Is there a complete gap above band 4 of a body-centred tetragonal lattice with space group I4₁?

An atom in the infinite continuum has H = −∇² + V with

V = 2.5 (cos x cos z − cos y sin z) − 2 [cos(2x + y) cos z + cos(x − 2y) sin z].

The coordinates are the phases bᵢ·r of the conventional cell's reciprocal basis, so ∇² = ∂x² + ∂y² + 0.75∂z², with energies in units of ħ²b₁²/2m. Reciprocal vectors G = (h, j, l) have integer entries with h + j + l even, and |G|² = h² + j² + 0.75l². Bound Δ = min E₅(k) − max E₄(k), over the whole Brillouin zone of the primitive cell.

Bounds are rounded outwards (lower ones down, upper ones up), and squared distances are rounded up. Percentages and bounds on Δ come from the printed numbers, unless marked “before rounding” or “by slope”.

Term by term V ≥ −(2.5×2 + 2×2) = −9, and subdividing the cell proves V ≥ v = −5.14.

Symmetry and time reversal leave 1/8 of the zone, a polyhedron with corners Γ = (0, 0, 0), (1/2, 1/2, 0), (1/2, −1/2, 0), (1/2, 1/2, 1/2), (1/2, −1/2, 1/2), (0, 0, 1), (7/8, 1/8, 0), (7/8, −1/8, 0), (1/8, 1/8, 1) and (1/8, −1/8, 1), where |k|² ≤ 25/32. Plane waves up to a cutoff give upper bounds. On the rest H(k) ≥ d(G) = (|G| − |k|max)² − 5.14. If every d exceeds 0.9, subtracting Σ V|G⟩⟨G|V/(d − 0.9) over them (Schur) gives a lower matrix, whose levels below 0.9 are lower bounds at every k. Where a coarse search puts the edges, the two matrices give:

G² up to | waves | least d | E₄ at (0, 0, 1) | E₅ at Γ
5 | 27 | (√5.75 − 0.884)² − 5.14 ≈ −2.8 | ≤ 0.567, no lower bound | ≤ 0.867, no lower bound
8 | 63 | (√9.75 − 0.884)² − 5.14 ≈ −0.1 | ≤ 0.273, no lower bound | ≤ 0.652, no lower bound
14 | 145 | (√15.75 − 0.884)² − 5.14 ≈ 4.4 | [0.097, 0.161] | [0.514, 0.537]
23.75 | 305 | (√25.75 − 0.884)² − 5.14 ≈ 12.4 | [0.1387, 0.1404] | [0.52916, 0.52993]
32 | 471 | (√34 − 0.884)² − 5.14 ≈ 19.3 | [0.139536, 0.139626] | [0.529512, 0.529575]

With 471 waves, the symmetry points and corners show that Δ ≤ 0.53 − 0.139 = 0.391:

k | levels for V = 0 | lower bands, roughly | E₄ | E₅
Γ | 0, 7/4 (×8) | −1.61, −0.80, −0.35 | [−0.352, −0.350] | [0.529, 0.530]
(1/2, 0, 1/2) | 7/16 (×2), 23/16 (×4) | −1.47, −1.13, −0.49 | [−0.119, −0.118] | [0.574, 0.575]
(1/2, 1/2, 0) | 1/2 (×2), 5/4 (×4) | −1.37, −1.28, −0.43 | [−0.138, −0.137] | [0.618, 0.619]
(1/2, 1/2, 1/2) | 11/16 (×4), 35/16 (×4) | −1.33, −1.33, −0.31 | [−0.307, −0.306] | [0.822, 0.823]
(0, 0, 1) | 3/4 (×2), 1 (×4) | −1.28, −1.28, −0.76 | [0.139, 0.140] | [0.619, 0.620]
(7/8, 1/8, 0) | 25/32 (×4), 41/32 (×2) | −1.29, −1.28, −0.72 | [0.103, 0.104] | [0.627, 0.629]

In between, use that H(k) − |k|² is affine in k. Cut the domain into seven cells and freeze the four lowest states of each centre. Their top Ritz value is at least E₄ and convex in k, so the corners prove E₄ ≤ 0.514:

corners (worst 6 cells) | top Ritz value there
Γ, (1/2, 1/2, 1/2), (1/2, −1/2, 1/2), (7/8, −1/8, 0) | 0.131, 0.412, 0.262, 0.514
Γ, (1/2, 1/2, 1/2), (1/2, −1/2, 1/2), (1/8, −1/8, 1) | 0.143, 0.320, 0.297, 0.512
Γ, (1/2, 1/2, 0), (1/2, 1/2, 1/2), (7/8, 1/8, 0) | 0.233, −0.041, 0.027, 0.466
Γ, (1/2, 1/2, 1/2), (1/8, 1/8, 1), (1/8, −1/8, 1) | 0.281, 0.177, 0.318, 0.463
Γ, (1/2, 1/2, 1/2), (7/8, 1/8, 0), (7/8, −1/8, 0) | 0.279, 0.256, 0.301, 0.460
Γ, (1/2, −1/2, 0), (1/2, −1/2, 1/2), (7/8, −1/8, 0) | 0.192, −0.007, −0.019, 0.435

For E₅, cut the domain afresh, and in each cell add to the lower matrix a large multiple of the projector on the centre's four lowest states. That has rank four, so the least eigenvalue μ is still at most E₅. For any point c, μ − |k − c|² is concave in k, so its least value at the corners bounds the whole cell. With rounded entries this gives E₅ ≥ 0.061:

corners (worst 6 cells) | μ there | c | squared distance to c | least difference
Γ, (1/2, 1/2, 1/2), (1/8, 1/8, 1), (1/8, −1/8, 1) | 0.126, 0.622, 0.535, 0.465 | (0.04, −0.04, 0.28) | 0.062, 0.540, 0.424, 0.404 | 0.061
Γ, (0, 0, 1), (1/8, 1/8, 1), (1/8, −1/8, 1) | 0.103, 0.575, 0.575, 0.579 | (0.03, 0.01, 0.2) | 0.031, 0.481, 0.503, 0.508 | 0.071
Γ, (1/2, 1/2, 1/2), (1/2, −1/2, 1/2), (1/8, −1/8, 1) | 0.187, 0.538, 0.557, 0.456 | (0.08, 0.01, 0.33) | 0.089, 0.439, 0.459, 0.357 | 0.098
Γ, (1/2, 1/2, 1/2), (1/2, −1/2, 1/2), (7/8, −1/8, 0) | 0.269, 0.469, 0.483, 0.469 | (0.33, 0.01, 0.2) | 0.139, 0.337, 0.357, 0.346 | 0.123
Γ, (1/2, 1/2, 1/2), (7/8, 1/8, 0), (7/8, −1/8, 0) | 0.264, 0.485, 0.557, 0.446 | (0.35, 0.05, 0.09) | 0.132, 0.352, 0.288, 0.313 | 0.132
Γ, (1/2, −1/2, 0), (1/2, −1/2, 1/2), (7/8, −1/8, 0) | 0.316, 0.581, 0.613, 0.488 | (0.34, −0.05, 0) | 0.119, 0.229, 0.416, 0.292 | 0.196

Conversely, E₄ ≥ 0.139536 at (0, 0, 1) and E₅ ≤ 0.529575 at Γ, so Δ ≤ 0.390039. The slack is the distance to that, as a share of its size. Now bisect the worst cell repeatedly, each half keeping its parent's bound if that is better. Here the corner values and distances aren't rounded. For comparison, the last column uses only that √(E + 5.14) has slope at most 1 in k, with at least as many cells.

cells | max E₄ ≤ | min E₅ ≥ | Δ ≥ | slack | time | Δ ≥, by slope
7 + 7 | 0.514 | 0.064 | −0.450 | 215% | 3.2 s | −5.616
40 + 40 | 0.276 | 0.369 | 0.093 | 76% | 28 s | −3.142
200 + 200 | 0.144 | 0.516 | 0.372 | 4.6% | 160 s | −1.440
800 + 800 | 0.13963 | 0.52951 | 0.38988 | 0.041% | 640 s | −0.611

So 0.38988 ≤ Δ ≤ 0.390039, and the gap is complete. Before rounding, the cutoff's uncertainty in the two levels behind the upper bound makes up nearly all of this interval. Discarding the cells whose bounds rule them out puts the maximum within 0.24 of (0, 0, 1), up to symmetry.

The same proof at other depths gives:

V scaled by | max E₄ | min E₅ | Δ
0.25 | [1.460, 1.500] | [1.079, 1.080] | [−0.421, −0.380]
0.5 | [1.047, 1.079] | [1.078, 1.080] | [−0.001, 0.033]
0.75 | [0.597, 0.635] | [0.890, 0.912] | [0.255, 0.315]
1 | [0.139536, 0.13963] | [0.52951, 0.529575] | [0.38988, 0.390039]

The gap opens between 0.25 and 0.75 times this depth.